Intermediate Hamiltonians for a charge with two screening lengths

In the continuum in three dimensions, H = −½∇² + V(r) in atomic units, with V(r) = −(12e^(−r) + 2e^(−4r))/r. Bound the lowest level E with ℓ = 2, by splitting off a solvable Coulomb Hamiltonian H₀ and projecting the rest on N functions. Errors, in brackets, are relative to the binding energy.

Bounds are rounded outwards (lower ones down, upper ones up), and the Sturmians' κ and Z in the safe direction. Errors come from the printed numbers.

Write H = H₀ + W with W > 0. By Cauchy–Schwarz, W ≥ Σ|i⟩(B⁻¹)ᵢⱼ⟨j| for any N functions, where Bᵢⱼ = ⟨i|1/W|j⟩. Bazley takes H₀'s lowest eigenstates, so the levels are bounded below by those of an N×N matrix, but capped at the first level of H₀ that is left out. Ritz's upper bound uses ⟨i|W|j⟩ in place of B⁻¹. Integrals and eigenvalues are enclosed in interval arithmetic, and errors are measured from the middle of a validated node count's interval. The tables give that matrix's lowest eigenvalue, the cap, and the resulting bounds.

For ℓ = 2, −0.41586 < E < −0.41585. The base potential −14/r leaves W = 2(7 − 6e^(−r) − e^(−4r))/r. H₀'s levels begin −98/9, −49/8 and −3.92, and its first two reduced radial functions are r³e^(−14r/3) and (1 − 7r/6)r³e^(−7r/2). In the first, ⟨1/W⟩ ≈ 0.0911425, whose inverse 10.9718 replaces ⟨W⟩ ≈ 11.2763. For N = 2, with normalized functions, B ≈ [[0.091142547, −0.013310970], [−0.013310970, 0.13324537]] and B⁻¹ ≈ [[11.13427, 1.112293], [1.112293, 7.616067]].
N | matrix's lowest | cap | lower | Ritz
1 | 0.0829 | −49/8 | −6.13 (1370%) | 0.388 (193%)
2 | −0.40658 | −3.92 | −3.92 (843%) | −0.398 (4.3%)
3 | −0.416349 | −49/18 | −2.73 (556%) | −0.4092 (1.6%)
4 | −0.41737 | −2 | −2.00 (381%) | −0.4122 (0.88%)
6 | −0.41741 | −98/81 | −1.210 (191%) | −0.4127 (0.76%)
The cap sets the lower bound on E at N = 1, 2, 3, 4 and 6.

Bound Coulomb states are not complete, but the Sturmians Sₙ, which are r³ e^(−κr) times Laguerre polynomials orthonormal in the weight 1/r, are. With a base −Z/r, they make H₀ + ½κ² diagonal, with entries κ(n + 3) − Z for n = 0, 1, …. Projecting W on Sₙ/r then proves E ≥ −½κ² if that diagonal plus B⁻¹ is positive, and no omitted entry is negative. Any Z ≥ 14 keeps W positive, and Z is taken about as large as the omitted entries allow. The Ritz column uses its own κ, at which −½κ² is its result. For N = 1, κ = 3.5 and Z = 14 give the entries −3.5 and 0, and B⁻¹ ≈ 8.00726 lifts the first to 4.5. For N = 2, κ = 2.8 and Z = 14 give the entries −5.6, −2.8 and 0. Then B ≈ [[0.1109425, 0.02264408], [0.02264408, 0.1115272]], and the sum [[3.80336, −1.90922], [−1.90922, 6.55406]] has determinant 21.
N | κ | Z | lower | Sturmian Ritz | time
1 | 3.5 | 14 | −6.13 (1370%) | none found | 30 ms
2 | 2.8 | 14 | −3.92 (843%) | none found | 0.1 s
3 | 2.34 | 14 | −2.74 (559%) | none found | 0.2 s
4 | 2 | 14 | −2.00 (381%) | none found | 0.2 s
6 | 1.556 | 14 | −1.211 (191%) | none found | 0.4 s
From below, these Sturmians don't beat the best result with six bound states.